Ground-state bootstrap of a Hénon–Heiles potential with quartic confinement

On the whole of ℝ², with ħ = 1, H = ½(p_x² + p_y²) + V and
  V = 0.5(x² + y²) + (x²y − y³/3) + 0.1(x⁴ + y⁴).
Bound the ground energy E₀ on both sides.

Bounds, including derived ones, are rounded outwards (lower ones down, upper ones up). Widths and growth factors come from the printed numbers.

Expanded, V = 0.1x⁴ + 0.1y⁴ + x²y − (1/3)y³ + 0.5x² + 0.5y². The ground state is invariant under x → −x. The partial derivatives of V are
  V_x = 0.4x³ + 2xy + x
  V_y = 0.4y³ + x² − y² + y
Stationarity, ⟨[H, O]⟩ = 0, gives
  O = xp_x: ⟨p_x²⟩ = 0.4⟨x⁴⟩ + 2⟨x²y⟩ + ⟨x²⟩
  O = yp_y: ⟨p_y²⟩ = 0.4⟨y⁴⟩ + ⟨x²y⟩ − ⟨y³⟩ + ⟨y²⟩
  O = p_y: 0.4⟨y³⟩ + ⟨x²⟩ − ⟨y²⟩ + ⟨y⟩ = 0
So E₀ = ⟨ε⟩, with ε = 0.3x⁴ + 0.3y⁴ + 2.5x²y − (5/6)y³ + x² + y².

Every state has ⟨O†O⟩ ≥ 0, and the ground state also has ⟨O†[H, O]⟩ ≥ 0, as O cannot lower its energy. For O = ∂_x + W, with a polynomial W, these are ⟨P⟩ ≥ 0 and ⟨N⟩ ≥ 0, where
  P = xV_x + W² − W_x, N = ½V_xx − 2WV_x + 0.5|∇W|², and likewise in the other variables.

From below:
  O = ∂_x + 1.03x + 0.522xy: P₁ = 0.4x⁴ + 0.272484x²y² + 3.07532x²y + 2.0609x² − 0.522y − 1.03
  O = ∂_y − 0.06 + 1.04y + 0.446x² − 0.324y²: P₂ = 0.198916x⁴ − 0.289008x²y² + 0.504976y⁴ + 1.92768x²y − 1.67392y³ − 0.05352x² + 2.12048y² + 0.5232y − 1.0364
  ε − 0.5P₁ − 0.5P₂ = 0.000542x⁴ + 0.008262x²y² + 0.047512y⁴ − 0.0015x²y + (34/9375)y³ − 0.00369x² − 0.06024y² − 0.0006y + 1.0332
This equals 1.01 + 0.0039x²y² + vᵀGv, where the positive pivots of G's Gaussian elimination show that it is a sum of squares:
  v = (y², x², y, 1), G = [0.047512, 0.002181, 17/9375, −0.031; 0.002181, 0.000542, −0.00075, −0.001845; 17/9375, −0.00075, 0.00176, −0.0003; −0.031, −0.001845, −0.0003, 0.0232], pivots ≈ 0.048, 4.4×10⁻⁴, 1.2×10⁻⁴, 0.0025
Hence E₀ ≥ 1.01.

From above:
  O = ∂_x + 2x: N₃ = −1.6x⁴ − 8x²y − 3.4x² + y + 2.5
  O = ∂_y + 2.5y: N₄ = −2y⁴ − 5x²y + 5y³ − 4.4y² − y + 3.625
  −ε − 0.22N₃ − 0.17N₄ − 0.06V_y = 0.052x⁴ + 0.04y⁴ + 0.11x²y − (61/1500)y³ − 0.312x² − 0.192y² − 0.11y − 1.16625
This equals −2.24 + vᵀGv:
  v = (y², x², y, 1), G = [0.04, 0, −61/3000, −0.14; 0, 0.052, 0.055, −0.156; −61/3000, 0.055, 0.088, −0.055; −0.14, −0.156, −0.055, 1.07375], pivots ≈ 0.040, 0.052, 0.019, 0.038
Hence E₀ ≤ 2.24.

Give weight 1 to x and y and weight 2 to each momentum. Both conditions, for all O up to a total weight, and stationarity, for products of two such O, form a semidefinite program in the moments. Its least and greatest ⟨H⟩ bound E₀, and its duals are checked exactly. The width between the bounds is relative to the zero-point energy, E₀ − min V ≈ 1.06.

constraints | free moments | lower | upper | width | seconds
⟨V⟩ with position moments only | 8 | −0.0001 | none | — | 0.02
weight 2, without ⟨O†[H, O]⟩ ≥ 0 | 7 | 1.015 | none | — | 0.02
weight 2 (8 operators) | 10 | 1.015 | 2.062 | 0.99 | 0.04
weight 3 (16 operators) | 20 | 1.0529 | 1.171 | 0.11 | 0.07
weight 4 (30 operators) | 30 | 1.05828 | 1.0598 | 0.0014 | 0.2
weight 5 (50 operators) | 48 | 1.05840146 | 1.0584059 | 4.2×10⁻⁶ | 0.8
weight 6 (80 operators) | 65 | 1.05840164 | 1.05840166 | 1.9×10⁻⁸ | 3

Trial states give E₀ ≤ 1.108 (Hartree product) and E₀ ≤ 1.05840165 (44 oscillator states a variable). The bootstrap's upper bound passes the first at weight 4.

With constraints left out at weight 4, each bound's distance from the opposite end of the best interval, [1.05840164, 1.05840165], grows by the factor in brackets:

restriction | lower | upper
no product of two momenta | 1.05812 (×2.3) | 1.0602 (×1.3)
no O above weight 2 mixes variables | 1.05740 (×8.2) | 1.156 (×70)
⟨O†O⟩ only to weight 3 | 1.0569 (×12) | 1.0682 (×7.0)
no O of weight 4 acts on x | 1.0565 (×16) | 1.078 (×14)
no O of weight 4 acts on y | 1.0558 (×21) | 1.072 (×9.7)

The same constraints bound other means. The further columns are uncertified.

mean of | certified at weight 4 | a loose optimum at weight 2, without ⟨O†[H, O]⟩ ≥ 0 | Hartree product state
y | [−0.0520, −0.0485] | −0.013 | −0.0053
x² | [0.5333, 0.5408] | 0.56 | 0.41
y² | [0.4868, 0.4912] | 0.54 | 0.44
x²y² | [0.332, 0.355] | 0.28 | 0.18
x⁴ | [0.928, 0.980] | 0.62 | 0.49
p_x² | [0.5467, 0.5494] | 0.51 | 0.61

The covariance of x² and y² is in [0.066, 0.096], so they are correlated. O = x − 0.55xy + 0.04x³ + 0.08xy² has zero mean, ⟨O[H, O]⟩ ≤ 0.8349 and ⟨O²⟩ ≥ 1.0207, so E₁ − E₀ ≤ 0.818 (diagonalization gives 0.807). The harmonic approximation min V + ½Σω, with min V ≈ 0 and ω ≈ 1, 1, gives 1, which is provably too low.